The 3pσ level of OH⁸⁺ at R = 2 bohr

An electron in ℝ³ has H = −½Δ − 8/r_A − 1/r_B in atomic units, with A and B fixed 2 apart. In ξ = (r_A+r_B)/2 and η = (r_B−r_A)/2, 3pσ has axial angular momentum m = 0, one node in ξ and one node in η. We enclose the 3pσ eigenvalue E.

Bounds are rounded outwards (lower ones down, upper ones up). Gaps and percentages come from the printed numbers, unless stated otherwise.

At R = 0 the level is the 3p state of charge 9, at −9/2. 2sσ and 3pσ never cross, so at large R they end at −8 (n = 2 on A) and −32/9 (n = 3 on A), 3pσ with parabolic numbers n₁ = 1, n₂ = 1. The multipole series −32/9 − 1/R + 9/(16R³) estimates −3.985, without proof.

With E = −(1/2)p², 2r_Ar_B(H−E) splits into
X = −∂(ξ²−1)∂ + p²(ξ²−1) − 18ξ on ξ > 1 and Y = −∂(1−η²)∂ + p²(1−η²) − 14η on |η| < 1.
Let α be X's second eigenvalue, and β Y's second. Both grow with p, and they cancel at the p of 3pσ. So any p and λ with α ≥ λ ≥ −β prove E ≥ −(1/2)p², and the reverse inequalities prove the reverse.

For a lower bound take p = 2.85 and λ = −5.4, and put ν = 18/2p = 60/19 and x = 5.7(ξ−1). Expand in Laguerre functions, f = e^(−x/2) Σ cₖLₖ(x). X is the diagonal 11.4(k+1/2) − ν(ν−1) − 18, plus D†D with D = x d/dx + x/2 − 41/19. D†D is a sum of squares that link neighbouring k. Dropping the squares that reach k ≥ 3 can only lower X + 5.4. It leaves a diagonal tail ≥ 20.4 and this form, exact in the proof and rounded here:
−13.71c₀² − 2.314c₁² + 9.086c₂² + (2.158c₀ + c₁)² + (1.158c₁ + 2c₂)².
Gaussian elimination, here and below on the exact form, gives the pivots −9.06 (c₀), 0.540 (c₁), 3.16 (c₂). Each negative one counts an eigenvalue under λ, and with one negative pivot, α ≥ −5.4.

On series Σ (2l+1)uₗPₗ(η) of Legendre polynomials, Y − 5.4 has the form Σ [(2l+1)(l²+l−19.4)uₗ² + 14(l+1)(uₗ−uₗ₊₁)² + 8.1225(l+1)(l+2)(uₗ−uₗ₊₂)²/(2l+3)]. Dropping the squares that reach l ≥ 7 leaves a tail ≥ 36.6 and this symmetric 7×7 band matrix:
l | diagonal | to l+1 | to l+2 | pivot
0 | 0.015 | −14 | −5.415 | 0.0150
1 | −0.453 | −28 | −9.747 | −13067
2 | 22.34 | −42 | −13.92 | 44.0
3 | 74.00 | −56 | −18.05 | 40.8
4 | 167.5 | −70 | −22.15 | 49.5
5 | 288.7 | −84 | – | 78.1
6 | 400.0 | – | – | 177
With one negative pivot, β ≥ 5.4 and E ≥ −(1/2)(2.85)² ≥ −4.062.

For an upper bound keep every square, but set the coefficients with k ≥ 3 or l ≥ 7 to zero, which can only raise α and β. At p = 2.82, λ = −5.5 and ν = 150/47, X + 5.5 gives
−13.85c₀² − 2.574c₁² + 8.706c₂² + (2.191c₀ + c₁)² + (1.191c₁ + 2c₂)² + (0.1915c₂)²,
with pivots −9.05 (c₀), 0.376 (c₁), −2.36 (c₂), so α < −5.5. Y − 5.5 gives Σ [(2l+1)(l²+l−19.5)uₗ² + 14(l+1)(uₗ−uₗ₊₁)² + 7.9524(l+1)(l+2)(uₗ−uₗ₊₂)²/(2l+3)]:
l | diagonal | to l+1 | to l+2 | pivot
0 | −0.1984 | −14 | −5.302 | −0.198
1 | −0.9571 | −28 | −9.543 | 987
2 | 21.43 | −42 | −13.63 | 41.7
3 | 72.71 | −56 | −17.67 | 36.8
4 | 165.8 | −70 | −21.69 | 33.4
5 | 312.9 | −84 | – | −12.4
6 | 525.9 | – | – | 2341
With 2 negative pivots, β < 5.5 and E < −3.976.

Keeping N Laguerre and L Legendre terms, and tuning p, gives these bounds on E. The spreads are the distances between the two bounds on α, and on β, at the true p.
N | L | α spread | β spread | lower | upper | gap/(−E) | time
0 | 0 | – | – | −13.6 | none | – | 5 ms
3 | 3 | 0.001 | 12 | −6.85 | −3.16 | 92% | 7 ms
3 | 5 | 0.001 | 2 | −4.44 | −3.92 | 13% | 7 ms
3 | 7 | 0.001 | 0.06 | −4.018 | −4.004 | 0.35% | 6 ms
3 | 9 | 0.001 | 0.0003 | −4.00571 | −4.00542 | 0.0072% | 6 ms
4 | 11 | 7×10⁻⁶ | 4×10⁻⁷ | −4.0054986 | −4.0054969 | 4.2×10⁻⁵% | 8 ms
5 | 11 | 2×10⁻⁷ | 4×10⁻⁷ | −4.00549755 | −4.00549742 | 3.2×10⁻⁶% | 7 ms
The first row, with no squares, solves 6p + 9/p − 81/p² = 30. With long cuts but one whole group of squares omitted, the bound is −9.18 without 14(1−η) (129% too low), −5.87 without p²(1−η²) (47% too low) and −4.49 without D†D (12% too low). The estimate −3.985 was 0.51% too high.

Uncertified, the eigenfunctions of X and Y for 3pσ have ⟨ξ⟩ = 1.564, ⟨ξ²⟩ = 2.677, ⟨η⟩ = 0.508 and ⟨η²⟩ = 0.370. So ⟨1/r_A⟩ = (1.564 + 0.508)/(2.677 − 0.370) = 0.898, ⟨1/r_B⟩ = (1.564 − 0.508)/(2.677 − 0.370) = 0.458. Their unrounded values give ⟨−½Δ⟩ = 3.63 and, by the virial theorem, dE/dR = 0.19.

Going through the united atom's n = 3 shell, cuts that reach a gap of 0.01% before rounding give:
level | ξ, η nodes | p | N | L | E
3sσ | 2, 0 | 2.8 | 4 | 8 | [−3.8732, −3.8729]
3pσ | 1, 1 | 2.8 | 3 | 9 | [−4.0058, −4.0054]
3pπ | 1, 0 | 2.8 | 3 | 8 | [−3.9252, −3.9248]
3dσ | 0, 2 | 3.0 | 3 | 10 | [−4.5910, −4.5909]
3dπ | 0, 1 | 2.9 | 3 | 8 | [−4.1388, −4.1384]
3dδ | 0, 0 | 2.8 | 2 | 7 | [−3.9997, −3.9993]
This proves 3dσ < 3dπ < 3pσ < 3dδ < 3pπ < 3sσ.